A particle in a decomino

A B C ·
D E F ·
G H I J

A to J are unit squares. Bound the lowest eigenvalue λ of the continuum −∇² in the lettered region, with ψ = 0 on its walls. Then bound the probabilities of some well-occupied squares.

Bounds, including those on probabilities, are rounded outwards (lower ones down, upper ones up). Gaps and the probabilities' ranges come from the printed bounds.

Enlarging the region lowers λ, so the enclosing 4×3 box gives λ ≥ π²(1/16 + 1/9) ≥ 1.713. Rounding it into a disc of the same area 10 also lowers it (Faber–Krahn), so λ ≥ 2.4048²π/10 ≥ 1.816. Along a wall-to-wall chord of length ℓ, the kinetic energy is at least π²/ℓ² per unit probability. Summed over the axis-parallel chords through a point, 1/ℓ² is 1/16 + 1/9 = 25/144 in G, H and I; 1/9 + 1/9 = 2/9 in A, B, C, D, E and F; 1/16 + 1 = 17/16 in J. So λ ≥ 25π²/144 ≥ 1.713.

The inscribed 3×3 rectangle ABCDEFGHI gives λ ≤ 2π²/9 ≤ 2.194. A better trial state mixes the normalized ground states of two rectangles, each extended by zero: u₁ on ABCDEFGHI (3×3, level 2.194) and u₂ on GHIJ (4×1, level 10.49). Where they overlap, (∫uᵢuⱼ, ∫∇uᵢ·∇uⱼ) is (0.319, 0.547) for u₁u₂. These are rounded to the safe side, and ψ = 50u₁ + u₂ has ∫ψ² ≥ 2532.9 and ∫|∇ψ|² ≤ 5550.19, so λ ≤ 2.192.

Hersch's method gives each shared edge its own number p, and adds p∫ψ² over that edge to the energy on one side and −p∫ψ² on the other, which changes nothing in total. Each square then separates into intervals with these Robin coefficients at their ends (∞ at walls), and λ is at least the lowest square's level. The table gives each interval's two coefficients and its ground state, with rounded constants and coordinates measured within the square, and adds up the exact levels, each rounded down.

square | x ends: ground state | y ends: ground state | level ≥
A | (∞, −0.61): sin(1.04x) | (−0.61, ∞): sin(1.04(1−y)) | 1.082 + 1.082 = 2.164
B | (0.61, 0.6): cos(1.05x − 0.53) | (−0.62, ∞): sin(1.03(1−y)) | 1.097 + 1.057 = 2.154
C | (−0.6, ∞): sin(1.05(1−x)) | (−0.62, ∞): sin(1.03(1−y)) | 1.108 + 1.057 = 2.165
D | (∞, −0.62): sin(1.03x) | (0.6, 0.61): cos(1.05y − 0.52) | 1.057 + 1.097 = 2.154
E | (0.62, 0.54): cos(1.03x − 0.54) | (0.59, 0.62): cos(1.05y − 0.51) | 1.054 + 1.097 = 2.151
F | (−0.54, ∞): sin(1.12(1−x)) | (0.36, 0.62): cos(0.945y − 0.36) | 1.259 + 0.892 = 2.151
G | (∞, −0.62): sin(1.03x) | (∞, −0.6): sin(1.05y) | 1.057 + 1.108 = 2.165
H | (0.62, 0.51): cos(1.01x − 0.55) | (∞, −0.59): sin(1.06y) | 1.029 + 1.133 = 2.162
I | (−0.51, 2.79): sin(0.693(1−x) + 0.24) | (∞, −0.36): sin(1.30y) | 0.480 + 1.692 = 2.172
J | (−2.79, ∞): sinh(2.77(1−x)) | (∞, ∞): sin(πy) | −7.663 + 9.869 = 2.206

Hence λ ≥ 2.151, set by E and F. Subdividing tightens this. Each row below uses the optimal p on its grid for the lower bound, and Rayleigh–Ritz with piecewise biquadratic functions for the upper one. Graded parts grow as 1:3:5:… from both ends.

parts per side | numbers p | functions | lower | upper | gap/upper | time
1 | 13 | 27 | 2.156 | 2.179 | 1.1% | 5 ms
2 equal | 66 | 133 | 2.162 | 2.173 | 0.51% | 10 ms
4 equal | 292 | 585 | 2.1670 | 2.1719 | 0.23% | 30 ms
8 equal | 1224 | 2449 | 2.1693 | 2.1715 | 0.10% | 90 ms
8 graded | 1224 | 2449 | 2.1703 | 2.1714 | 0.051% | 90 ms
16 graded | 5008 | 10017 | 2.17098 | 2.17128 | 0.014% | 0.5 s

The certificate's 2.151 closes 94% of the gap between Faber–Krahn's 1.816 and the upper bound 2.17128.

Add a potential ±v where the ground state has probability P. As a trial state it gives λ(±v) ≤ λ ± vP, so with λ ≤ 2.17128, Hersch's lower bounds on λ(+v) and λ(−v) confine P.

place | v | λ(+v) ≥ | λ(−v) ≥ | proved range of P | best trial state
E | 0.2 | 2.24342 | 2.09676 | 36.0% to 37.3% | 36.7%
F | 0.2 | 2.19481 | 2.14570 | 11.7% to 12.8% | 12.3%
H | 0.2 | 2.19429 | 2.14624 | 11.5% to 12.6% | 12.0%
B | 0.2 | 2.19350 | 2.14704 | 11.1% to 12.2% | 11.6%